Umbrella motion of bromodifluoroborane

Let x measure the pyramidal distortion at B in bromodifluoroborane (SMILES FB(F)Br), as mass-weighted distance from planarity along a relaxed path, in units of 1.1 √u Å. In cm⁻¹, on the whole line,

H = −13.9 d²/dx² + V, V = 5940x² − 350x⁴ + 60x⁶.

V was fitted to MP2/def2-TZVPP energies for |x| ≤ 1.4 (rms error 3 cm⁻¹); the rounded numbers define H. Bound the lowest even and odd levels, E₀ and E₁, and their difference δ. All claims are about this model, not about experiment.

Bounds, including derived ones and any figure marked "at most", are rounded outwards (lower ones down, upper ones up). Widths, ratios and the percentage come from the printed numbers.

V has a single minimum, at x = 0, with harmonic quantum 574.7. A tangent to V as a function of x² is an oscillator that lies under it:

V ≈ −0.34 + 5429.7x² + (0.04 + 60x²)(x² − 2.917)².

Dropping the last term gives E₀ ≥ 274.3, from −0.34 + √(13.9·5429.7). That falls short of the best upper bound below by 4.3% of the zero-point energy, 286.7. The tangent at x² = 2.917 gives E₁ ≥ 823.8, from −0.34 + 3√(13.9·5429.7).

Bazley and Fox keep part of what was dropped: R² ≥ RPR for any projector P. For that take

V = −2387.02 + 6095.8x² + (142 + 60x²)(x² − 4.1)².

Its oscillator has states |n⟩ at −2387.02 + 291.087(2n + 1), and R = x² − 4.1 has ⟨n|R|n⟩ = 0.02388(2n + 1) − 4.1 and ⟨n + 2|R|n⟩ = 0.02388√((n + 1)(n + 2)). The rest of V is 142R² + 60(xR)². With P on the first N states of a given parity (in the last square, on x times those), only finitely many levels move. For N = 1, R|0⟩ = −4.076|0⟩ + 0.03377|2⟩ and xR|1⟩ = −0.6225|0⟩ − 0.8646|2⟩ + 0.01807|4⟩, so the even block is

[286.61, 12.75, −0.68; 12.75, −886.57, −0.94; −0.68, −0.94, 232.78],

with lowest eigenvalue at least −886.8; the first unmoved even level is 1397. The smaller of the two bounds E₀, and is still below the tangent bound. Upper ends in the table are Ritz values in the same N + 2 states.

N | E₀ | E₁ | δ | width/final δ | time
1 | [−887, 287] | [−307, 860] | [−594, 1747] | 4.1 | 7 ms
2 | [286.719, 286.739] | [858.953, 859.025] | [572.214, 572.306] | 0.00016 | 8 ms
3 | [286.73858603, 286.73858672] | [859.0246109, 859.0246149] | [572.28602, 572.28603] | 1.7×10⁻⁸ | 7 ms
4 | [286.738586717, 286.738586719] | [859.024614880, 859.024614884] | [572.28602, 572.28603] | 1.7×10⁻⁸ | 10 ms

The two brackets separate at N = 2. At N = 2 the lower bound on E₀ is off by at most 0.020 and the upper one by at most 0.00042. The last row also gives E₂ in [1428.9673, 1428.9674] and E₃ in [1996.6465, 1996.6466]. So the fundamental of bromodifluoroborane is 0.9958 times the harmonic one, and the next spacing, in [569.94268, 569.94279], is provably smaller than δ.

With the same V and other masses, and R chosen afresh for each:

change | kinetic coefficient | N | E₀ | δ | lower end/572.28602
half the mass | 27.8 | 4 | [405.163, 405.164] | [807.97, 807.98] | 1.41
a quarter of the mass | 55.6 | 4 | [572.309, 572.310] | [1140.0, 1140.1] | 1.99

Gaps and ratios use the printed bounds unless stated. Intermediate decimals and uncertified values are each rounded from full precision. The final bounds are the row N = 4, and the worked block is the row N = 1.